Is the ground state in a magnetic field rotationally symmetric?

(a) A particle in the plane has H = −∇² − BL + B²r²/4 + v, with L its angular momentum, B = 2 and v = r/2 + 8/r. Let E(m) be its lowest energy with L = m. Without a field the ground state has m = 0. Prove or refute that it still has.
(b) As in (a), with B = 6.
(c) As in (a), with B = 10.

Bounds are rounded outwards (lower ones down, upper ones up). Differences and percentages come from the rounded numbers as printed.

(a) For ψ = rᵐe^(imθ)f(r) with m ≥ 0, f is a radial function in 2m + 2 dimensions with V = v + B²r²/4 − mB, and E(−m) = E(m) + 2mB.

For m = 5, V = r² + r/2 − 10 + 8/r. The state f = e^(−a²r²/2) has ⟨rⁿ⁺²⟩/⟨rⁿ⟩ = (n + 12)/(2a²) and ⟨r⟩ = 693√π/(512a), and kinetic energy 6a². So ⟨H⟩ = 6a² + 6/a² + 693√π/(1024a) − 10 + 63√π·a/32, which has a minimum near a = 0.957, and a = 1 gives E(5) ≤ 6 + 6 + 693√π/1024 − 10 + 63√π/32 = 2 + 2709√π/1024 < 6.69.

For m = 0, V = r² + r/2 + 8/r. For real W(r), integrating ‖ψ′ + Wψ‖² by parts gives H = A†A + U, with A = d/dr + W and U = V + div W − W², where div W = W′ + W/r (it is enough to treat ψ that vanish near r = 0). As A†A ≥ 0, E(0) ≥ inf U, and a number lies under U if the difference can be written with no negative term. With W = ar, U = (1 − a²)r² + r/2 + 2a + 8/r, and inf U is largest near a = 0.397. For W = r/2,
  div W = 1 and W² = r²/4
  U = 3r²/4 + r/2 + 1 + 8/r
  r(U − 26/3) = 3r³/4 + r²/2 − 23r/3 + 8 = (3/4)r(r − 5/3)² + 3(r − 13/8)² + 5/64 ≥ 0
so E(0) ≥ 26/3 > 8.66.

So the claim is false. Uncertified, the levels for m = 0 to 5 are 10.125, 8.596, 7.731, 7.206, 6.865 and 6.630. The proved E(0) − E(5) ≥ 8.66 − 6.69 = 1.97 is 56% of the numerical difference.

(b) For m = 5, V = 9r² + r/2 − 30 + 8/r. The state f = e^(−a²r²/2) has ⟨rⁿ⁺²⟩/⟨rⁿ⟩ = (n + 12)/(2a²) and ⟨r⟩ = 693√π/(512a), and kinetic energy 6a². So ⟨H⟩ = 6a² + 54/a² + 693√π/(1024a) − 30 + 63√π·a/32, which has a minimum near a = 1.67, and a = 5/3 gives E(5) ≤ 50/3 + 486/25 + 2079√π/5120 − 30 + 105√π/32 < 12.65.

For m = 0, V = 9r² + r/2 + 8/r. With W = ar, U = (9 − a²)r² + r/2 + 2a + 8/r, and inf U is largest near a = 1.47. For W = r,
  div W = 2 and W² = r²
  U = 8r² + r/2 + 2 + 8/r
  r(U − 35/2) = 8r³ + r²/2 − 31r/2 + 8 = 8r(r − 3/4)² + (25/2)(r − 4/5)² ≥ 0
so E(0) ≥ 35/2 = 17.5.

So the claim is false. Uncertified, the levels for m = 0 to 5 are 21.223, 17.127, 15.122, 13.951, 13.180 and 12.631. The proved E(0) − E(5) ≥ 17.5 − 12.65 = 4.85 is 56% of the numerical difference.

(c) For m = 5, V = 25r² + r/2 − 50 + 8/r. The state f = e^(−a²r²/2) has ⟨rⁿ⁺²⟩/⟨rⁿ⟩ = (n + 12)/(2a²) and ⟨r⟩ = 693√π/(512a), and kinetic energy 6a². So ⟨H⟩ = 6a² + 150/a² + 693√π/(1024a) − 50 + 63√π·a/32, which has a minimum near a = 2.17, and a = 9/4 gives E(5) ≤ 243/8 + 800/27 + 77√π/256 − 50 + 567√π/128 < 18.39.

For m = 0, V = 25r² + r/2 + 8/r. With W = ar, U = (25 − a²)r² + r/2 + 2a + 8/r, and inf U is largest near a = 2.73. For W = 3r,
  div W = 6 and W² = 9r²
  U = 16r² + r/2 + 6 + 8/r
  r(U − 76/3) = 16r³ + r²/2 − 58r/3 + 8 = (r − 5/8)²(16r + 512/25) + r²/50 + r/60 ≥ 0
so E(0) ≥ 76/3 > 25.33.

So the claim is false. Uncertified, the levels for m = 0 to 5 are 30.797, 24.492, 21.653, 20.036, 18.977 and 18.221. The proved E(0) − E(5) ≥ 25.33 − 18.39 = 6.94 is 55% of the numerical difference.